Building Bazley's bound for ¹Σg⁺ and ³Σu⁺ in two electrons on two charges 3/4 at R = 5 bohr

Two electrons move in the continuum around fixed point charges: X(1) and X(2) are a distance R apart, where R = 5. In atomic units Ĥ = h₁ + h₂ + 1/r₁₂, with h = −∇²/2 − (3/4)/r_X(1) − (3/4)/r_X(2). Energies omit the Coulomb energy among the centres, (9/16)/5 = 0.1125. The point group is D∞h, of whose rotations about the z axis only multiples of 45° are used to sort the states. In each of the sectors ¹Σg⁺ (totally symmetric) and ³Σu⁺ (transforming like z), the levels are E₀ ≤ E₁ ≤ …, with each multiplet counted once. Which configurations carry the lower bound on E₀?

Bounds are rounded outwards (lower ones down, upper ones up). Gaps and percentages come from the printed numbers.

The states of h below −0.057 are counted by the eigenvalues above 1 of its Birman–Schwinger kernel. Expanding that in 1300 Sturmians, with a bound on the rest, shows that eigenvalue number 30 is at most 0.964, so there are only 29: 5×σg + 4×σu + 4×πu + 2×πg + 2×δg + δu + φu. Gaussian orbitals |i⟩ approximate those, and 2×σg + πg + σu + πu more, marked °, allow for correlation. Bounds on their residuals prove h ≥ Σ eᵢ|i⟩⟨i| − 0.057(1 − P), where P projects on all 36. These are the main ones used below, with their radius about the centre of charge and their e:

orbital | √⟨r²⟩ | e
1σg | 3.00 | −0.4613
1σu | 3.42 | −0.3933
1πu | 5.17 | −0.2021
2σg | 7.31 | −0.1662
3σg | 5.7 | −0.1569
2σu | 8.4 | −0.1392
4σg | 14 | −0.0865
6σg° | 8.6 | −0.0402
5σu° | 8.1 | −0.0129

Without repulsion a configuration has its bare energy, the sum of its e. A state with an electron outside P is only known to lie above −0.4613 − 0.057 = −0.5183, a ceiling on every bound from these orbitals. Bazley's projection restores part of the repulsion: by Cauchy–Schwarz, 1/r₁₂ is at least the operator that is (Q r₁₂ Q)⁻¹ on a set Q of configurations and 0 elsewhere, so that replacement lowers every level. A bound is set either by an eigenvalue of the matrix inside Q or by something left outside. Q starts from the lowest configuration. Each later step adds the lowest one outside if that holds the bound down, and otherwise the one that gains most at that step. The first few give a certificate: with their bare energies D on a diagonal and a rounded matrix M ≥ Q r₁₂ Q, completing squares in D + M⁻¹ − x leaves as many negative ones as there are eigenvalues below x. That is done with the exact M⁻¹ and shown rounded, without terms under 0.0005, and rounding M and x can leave it a little below the table's row for the same configurations. The conclusions use each table's last row, and not these short certificates.

¹Σg⁺ has 7·8/2 (σg⊗σg) + 5·6/2 (σu⊗σu) + 5·6/2 (πu⊗πu) + 3·4/2 (πg⊗πg) + 2·3/2 (δg⊗δg) + 1·2/2 (δu⊗δu) + 1·2/2 (φu⊗φu) = 69 configurations. From above, 128 correlated Gaussians give −0.6741, which leaves 0.2485 to recover from bare (1σg)².

added to Q | its bare energy | bound set by | E₀ ≥ | recovered
(1σg)² | −0.4613 − 0.4613 = −0.9226 | (1σu)² | −0.7866 | 54.7%
(1σu)² | −0.3933 − 0.3933 = −0.7866 | Q's matrix | −0.6825 | 96.6%
1σg 2σg | −0.4613 − 0.1662 = −0.6275 | Q's matrix | −0.6811 | 97.2%
1σg 6σg° | −0.4613 − 0.0402 = −0.5015 | Q's matrix | −0.6798 | 97.7%
1σg 4σg | −0.4613 − 0.0865 = −0.5478 | Q's matrix | −0.6791 | 98.0%
1σg 3σg | −0.4613 − 0.1569 = −0.6182 | Q's matrix | −0.6786 | 98.2%
(1πu)² | −0.2021 − 0.2021 = −0.4042 | Q's matrix | −0.6781 | 98.4%
all 69 |  | Q's matrix | −0.6764 | 99.1%

For the first three, with x = −0.682:

rows of M | rows of M⁻¹, to four decimals | diagonal of D + M⁻¹ − x
3.85  −1.30  −0.83 | 0.2958  0.0873  0.0304 | 0.0552
−1.30  4.31  0.27 | 0.0873  0.2583  0.0004 | 0.1537
−0.83  0.27  7.31 | 0.0304  0.0004  0.1402 | 0.1947

The quadratic form is about 0.195(v₃ + 0.156v₁ + 0.002v₂)² + 0.154(v₂ + 0.568v₁)² + 0.0009v₁². Outside Q nothing is below 1σg 3σg at −0.6182, so E₀ ≥ −0.682, against the table's −0.6811. Ignoring everything outside Q, (1σg)² alone, with its own ⟨r₁₂⟩, would give the false −0.9226 + 1/3.846 ≈ −0.663. Using only M's diagonal would give −0.663, which is 0.0111 above the upper bound.

³Σu⁺ has 7·5 (σg⊗σu) + 5·3 (πu⊗πg) + 2·1 (δg⊗δu) = 52 configurations. From above, 128 correlated Gaussians give −0.6607, which leaves 0.1939 to recover from bare 1σg 1σu.

added to Q | its bare energy | bound set by | E₀ ≥ | recovered
1σg 1σu | −0.4613 − 0.3933 = −0.8546 | Q's matrix | −0.6694 | 95.5%
1σu 3σg | −0.3933 − 0.1569 = −0.5502 | Q's matrix | −0.6679 | 96.3%
1σu 2σg | −0.3933 − 0.1662 = −0.5595 | Q's matrix | −0.6668 | 96.9%
1σu 6σg° | −0.3933 − 0.0402 = −0.4335 | Q's matrix | −0.6657 | 97.4%
1σu 4σg | −0.3933 − 0.0865 = −0.4798 | Q's matrix | −0.6651 | 97.7%
1σg 5σu° | −0.4613 − 0.0129 = −0.4742 | Q's matrix | −0.6647 | 97.9%
1σg 2σu | −0.4613 − 0.1392 = −0.6005 | Q's matrix | −0.6642 | 98.2%
all 52 |  | Q's matrix | −0.6624 | 99.1%

For the first three, with x = −0.668:

rows of M | rows of M⁻¹, to four decimals | diagonal of D + M⁻¹ − x
5.40  −0.79  −0.74 | 0.1912  0.0235  0.0186 | 0.0046
−0.79  6.40  0.02 | 0.0235  0.1591  0.0019 | 0.2769
−0.74  0.02  7.59 | 0.0186  0.0019  0.1336 | 0.2421

The quadratic form is about 0.277(v₂ + 0.085v₁ + 0.007v₃)² + 0.242(v₃ + 0.076v₁)² + 0.0012v₁². Outside Q nothing is below 1σg 2σu at −0.6005, so E₀ ≥ −0.668, against the table's −0.6668.

Taking out of the full Q every configuration with an orbital of one symmetry lowers the bounds by:

orbitals | ¹Σg⁺ | ³Σu⁺
σg | 0.2462 (to bare (1σg)²) | 0.1922 (to bare 1σg 1σu)
σu | 0.1102 (to bare (1σu)²) | 0.1922 (to bare 1σg 1σu)
πu | 0.0016 | 0.0006
πg | under 0.0001 | 0.0006
δg | under 0.0001 | under 0.0001
δu | under 0.0001 | under 0.0001
φu | under 0.0001 | unused

The full bounds took 11 s. In the vector that attains each (uncertified), the slack comes from the projected repulsion and from replacing h by e. Those two parts reach from the unrounded bound up to that vector's own true energy, and so need not add up to the gap to the Gaussians' upper bound. That gap is also given relative to the ionization energy (the ion's ground energy, from a separate trial function, less this level's upper bound: −0.461 + 0.674 = 0.213 for ¹Σg⁺, −0.461 + 0.660 = 0.199 for ³Σu⁺).

sector | leading weights | true − projected repulsion | ⟨h₁ + h₂⟩ − bare | gap
¹Σg⁺ | (1σg)² 0.718, (1σu)² 0.239, 1σg 2σg 0.023 | 0.2020 − 0.1999 = 0.0021 | 0.0009 | 0.0023 (1.1%)
³Σu⁺ | 1σg 1σu 0.968, 1σu 3σg 0.0092, 1σu 2σg 0.0076 | 0.1835 − 0.1823 = 0.0012 | 0.0010 | 0.0017 (0.85%)